Lattice gas on the fcc lattice of corners and face centres, with V₁, V₁′, ε_A and ε_B

The infinite fcc lattice of corners and face centres consists of the integer points (x, y, z) with no odd coordinate (type A) or two (type B), with metric R² = x² + y² + z². Each site has an occupation n = 0 or 1, and H = Σ V nᵢnⱼ, counting each pair once, with couplings labelled by symmetry class. A particle also costs ε_A on type A and ε_B on type B.

class | R² | example | pairs per site
1 | 2 | (0,0,0) to (1,1,0), A–B | 3
1′ | 2 | (1,1,0) to (1,0,1), B–B | 3

Bound the least energy per site E₀ at each density θ from 0 to 1, for (V₁, V₁′, ε_A, ε_B) = (3, 2, 2, 0), (8, 3, 0, 6) and (20, 22, 0, 15).

With spatial averages θ = ⟨n⟩ and P = ⟨nᵢnⱼ⟩, the energy per site is E = 3V₁P₁ + 3V₁′P₁′ + (1/4)ε_A θ_A + (3/4)ε_B θ_B. An inequality that holds in every state of a small cluster can be averaged over all the cluster's symmetry images. That makes it a linear constraint on these moments in any configuration, periodic or not. Below, a, b, c, … are the values on a cluster's sites, in order, and brackets give the classes of their pairs. Coexisting domains of two structures attain the chord between their points (θ, E). Kanamori's method proves a chord to be E₀ by writing E minus the chord as a sum of nonnegative terms. Overall θ = (θ_A + 3θ_B)/4.

For (3, 2, 2, 0), E = (1/2)θ_A + 9P₁ + 6P₁′. A search of periodic cells suggests these structures, with moments (θ_A, θ_B, P₁, P₁′):
I: the empty lattice; (0, 0, 0, 0); θ = 0, E = 0
II: particles only at (1,1,0), with periods (2,0,0), (0,2,0), (0,0,2) (4-site cell, space group P4/mmm); (0, 1/3, 0, 0); θ = 1/4, E = 0
III: particles only where y ≡ 1 mod 2 (4-site cell, space group P4/mmm); (0, 2/3, 0, 1/3); θ = 1/2, E = 2
IV: vacancies on type A and particles on type B; (0, 1, 0, 1); θ = 3/4, E = 6
V: the full lattice; (1, 1, 1, 1); θ = 1, E = 31/2

Chord I–II is exact, as E = (1/2)θ_A + 9P₁ + 6P₁′ ≥ 0.
On the regular tetrahedron a (0,0,0), b (1,1,0), c (1,0,1), d (0,1,1) [types ABBB; ab, ac, ad in class 1; bc, bd, cd in 1′], the integer N = a+b+c+d has ⟨N⟩ = θ_A + 3θ_B and ⟨N²⟩ = θ_A + 3θ_B + 6P₁ + 6P₁′, so (N−1)(N−2) ≥ 0 gives L₁ = 1 − θ_A − 3θ_B + 3P₁ + 3P₁′ ≥ 0.
Chord II–III is exact, as E − (8θ − 2) = 2L₁ + (1/2)θ_A + 3P₁ ≥ 0.
On (1,1,0), (1,0,1) [types BB; in class 1′], L₂ = ⟨(1−a)(1−b)⟩ = 1 − 2θ_B + P₁′ ≥ 0.
On the equilateral triangle a (0,0,0), b (1,1,0), c (1,0,1) [types ABB; ab, ac in 1; bc in 1′], (a+b+c−1)(a+b+c−2) ≥ 0 gives L₃ = 1 − θ_A − 2θ_B + 2P₁ + P₁′ ≥ 0.
Chord III–IV is exact, as E − (16θ − 6) = (5/2)L₂ + (7/2)L₃ + 2P₁ ≥ 0.
On (0,0,0), (1,1,0) [types AB; in class 1], L₄ = ⟨(1−a)(1−b)⟩ = 1 − θ_A − θ_B + P₁ ≥ 0.
Chord IV–V is exact, as E − (38θ − 45/2) = 6L₂ + 9L₄ + (15/2)(1 − θ_B) ≥ 0.

So at chemical potential μ the ground state has θ = 1/4 for 0 < μ < 8, θ = 1/2 for 8 < μ < 16 and θ = 3/4 for 16 < μ < 38. A linear program at fixed θ also bounds E₀, starting from the range that the one-site moments leave each term alone (Fréchet's inequalities). The table gives its bound at the θ of II, III and IV as larger clusters are admitted, and the worst gap there, relative to the 45/16 by which IV beats a random arrangement with the same θ, which has E = 141/16.

θ | 1/4 | 1/2 | 3/4 | gap
each term alone (Fréchet) | 0 | 1/4 | 6 | 62%
plus L on ≤ 3 sites | 0 | 2 | 6 | 0
plus L on ≤ 4 sites | 0 | 2 | 6 | 0

For (8, 3, 0, 6), E = (9/2)θ_B + 24P₁ + 9P₁′. The candidates are:
I: θ = 0, E = 0
VI: particles on type A and vacancies on type B; (1, 0, 0, 0); θ = 1/4, E = 0
III: θ = 1/2, E = 6
IV: θ = 3/4, E = 27/2
V: θ = 1, E = 75/2

Chord I–VI is exact, as E = (9/2)θ_B + 24P₁ + 9P₁′ ≥ 0.
Chord VI–III is exact, as E − (24θ − 6) = (3/2)L₁ + (9/2)L₃ + (21/2)P₁ ≥ 0.
Chord III–IV is exact, as E − (30θ − 9) = (3/2)L₂ + (15/2)L₃ + 9P₁ ≥ 0.
Chord IV–V is exact, as E − (96θ − 117/2) = 9L₂ + 24L₄ + (51/2)(1 − θ_B) ≥ 0.
So θ = 1/4 for 0 < μ < 24, θ = 1/2 for 24 < μ < 30 and θ = 3/4 for 30 < μ < 96.

For (20, 22, 0, 15), E = (45/4)θ_B + 60P₁ + 66P₁′. The candidates are:
I: θ = 0, E = 0
VI: θ = 1/4, E = 0
VII: particles only where z ≡ 0 mod 2 (4-site cell, space group P4/mmm); (1, 1/3, 1/3, 0); θ = 1/2, E = 95/4
VIII: vacancies only at (0,1,1), with periods (2,0,0), (0,2,0), (0,0,2) (4-site cell, space group P4/mmm); (1, 2/3, 2/3, 1/3); θ = 3/4, E = 139/2
V: θ = 1, E = 549/4

Chord I–VI is exact, as E = (45/4)θ_B + 60P₁ + 66P₁′ ≥ 0.
Chord VI–VII is exact, as E − (95θ − 95/4) = (25/2)L₁ + (45/4)L₃ + (69/4)P₁′ ≥ 0.
On the sites of L₄, L₅ = ⟨b(1−a)⟩ = θ_B − P₁ ≥ 0.
On the sites of L₁, N = a+b+c+d has ⟨N⟩ = θ_A + 3θ_B and ⟨N²⟩ = θ_A + 3θ_B + 6P₁ + 6P₁′, so (N−2)(N−3) ≥ 0 gives L₆ = 3 − 2θ_A − 6θ_B + 3P₁ + 3P₁′ ≥ 0.
Chord VII–VIII is exact, as E − (183θ − 271/4) = 6L₅ + 22L₆ + (7/4)(1 − θ_A) ≥ 0.
Chord VIII–V is exact, as E − (271θ − 535/4) = 66L₂ + 60L₄ + (31/4)(1 − θ_A) ≥ 0.
So θ = 1/4 for 0 < μ < 95, θ = 1/2 for 95 < μ < 183 and θ = 3/4 for 183 < μ < 271.

The searches whose results were kept took 0.8 s.